Closed-walk bounds for the Γ-matrix Kitaev model on the bilayer prismatic pentagonal lattice, K = (1, 2, 2, 3, 3)

Spins 3/2, each with five anticommuting Hermitian matrices Γ that square to 1, sit on the infinite bilayer prismatic pentagonal lattice. Its 2D cell has six sites (A1, A2, B1 to B4), and B3(−1,0) is B3 shifted by (−1,0) cells. Each cell's 13 bonds form five symmetry classes:
class 1, K₁ = 1: B1–B3, B1–B3(−1,0), B2–B4, B2–B4(−1,0) (in a layer, making chains)
class 2, K₂ = 2: A1–B2, A1–B4(0,−1), A2–B1, A2–B3(0,−1) (in a layer, making three-site paths)
class 3, K₃ = 2: A1–A1(1,0), A2–A2(1,0) (in a layer, making chains)
class 4, K₄ = 3: B1–B2, B3–B4 (rungs, making dimers)
class 5, K₅ = 3: A1–A2 (rungs, making dimers)
A site uses a different Γ for each of its bonds in H = Σ K ΓᵢΓⱼ. Bound the ground-state energy per site, e, without assuming a flux sector.

Bounds are rounded outwards (lower ones down, upper ones up), and any percentage after “over” down. Gaps come from the printed bounds.

Kitaev's mapping turns H into free Majorana fermions with conserved bond signs uᵢⱼ = −uⱼᵢ = ±1. For the best signs, e = −⟨|ε|⟩/2, averaged over the eigenvalues ε of Mᵢⱼ = iKuᵢⱼ. Row sums show |ε| ≤ 11. The moments μₙ = ⟨εⁿ⟩ count closed walks, and odd loops cancel against their reverses. Let w₁, w₂, w₃ be the mean product of iu around these loops, from −1 (π flux) to 1:
w₁: A1–A2–B1–B2, two squares a cell
w₂: A1–A2–A2(1,0)–A1(1,0), one square a cell
w₃: B1–B2–B4–B3, two squares a cell
With ΣK² = 25 at A1 and 15 at B1,
  μ₂ = 55/3
  μ₄ = 1807/3 + 96w₁ + 48w₂ + 24w₃
  μ₆ = 75055/3 + 7776w₁ + 5328w₂ + 1440w₃ + 2052v
where −1 ≤ v ≤ 1 averages the twelve further loops a cell that 6 steps can trace.

Cauchy–Schwarz gives e ≥ −√μ₂/2 ≥ −2.1409. An even polynomial that touches t = |ε| from above at 4 and 6 uses more:
  71424 + 9328t² − 128t⁴ + t⁶ − 48000t = (t − 4)²(t − 6)²(124 + 20t + t²) ≥ 0.
Averaging gives 48000⟨|ε|⟩ ≤ 190357 − 4512w₁ − 816w₂ − 1632w₃ + 2052v, which is at most 199369, at w₁ = −1, w₂ = −1, w₃ = −1 and v = 1. So e ≥ −199369/96000 > −2.0768.

For a trial sector, take u = 1 along each bond as listed, but −1 on A2–B1, A2–A2(1,0), B1–B2, B1(0,1)–B3(0,1), B2(0,1)–B4(−1,1) and A1(0,1)–A1(1,1), repeated by (2,0) and (1,−1). Then w₁ = −1, w₂ = −1 and w₃ = −1, and this sector has μ₄ = 1303/3 and μ₆ = 37579/3. Hölder's inequality gives e ≤ −√(μ₂³/μ₄)/2 ≤ −1.8833, and polynomials under |ε| of degree 8 and 60 give −2.0561 and −2.0717. An uncertified band sum is −2.0718.

Any even polynomial above |ε| on [0, 11] bounds e from below once every loop is given its worst flux. A linear program picks one of each degree, and Sturm's theorem checks it. The last two columns describe the uncertified optimum, and like the gap they use the loop relations.
degree | loop types | e ≥ | with loop relations | relative gap to −2.0717 | touches at t | w₁, w₂, w₃
2 | 0 | −2.1409 | −2.1409 | 3.3% | 4.3 | –
4 | 3 | −2.1159 | −2.1159 | 2.1% | 4.2, 11.0 | −1, −1, −1
6 | 8 | −2.0742 | −2.0742 | 0.12% | 3.5, 5.9 | −1, −1, −1
8 | 21 | −2.0736 | −2.0736 | 0.092% | 3.5, 5.8, 11.0 | −1, −1, −1
10 | 98 | −2.0736 | −2.0720 | 0.014% | 3.3, 4.8, 6.1 | −1, −1, −1
The 1838 loop relations at degree 10 are among the linear inequalities that follow when two loops' signs fix that of a third.

The best lower bound is the table's entry for degree 10 with loop relations, from a separate polynomial that isn't printed. So −2.0720 ≤ e ≤ −2.0717. At degree 10 with the loop relations, w₁ ≥ −0.99 would force e ≥ −2.0714, so over 99% of those squares have π flux; and w₂ ≥ −0.98 would force e ≥ −2.0715, so over 99% of those squares have π flux; and w₃ ≥ −0.98 would force e ≥ −2.0714, so over 99% of those squares have π flux.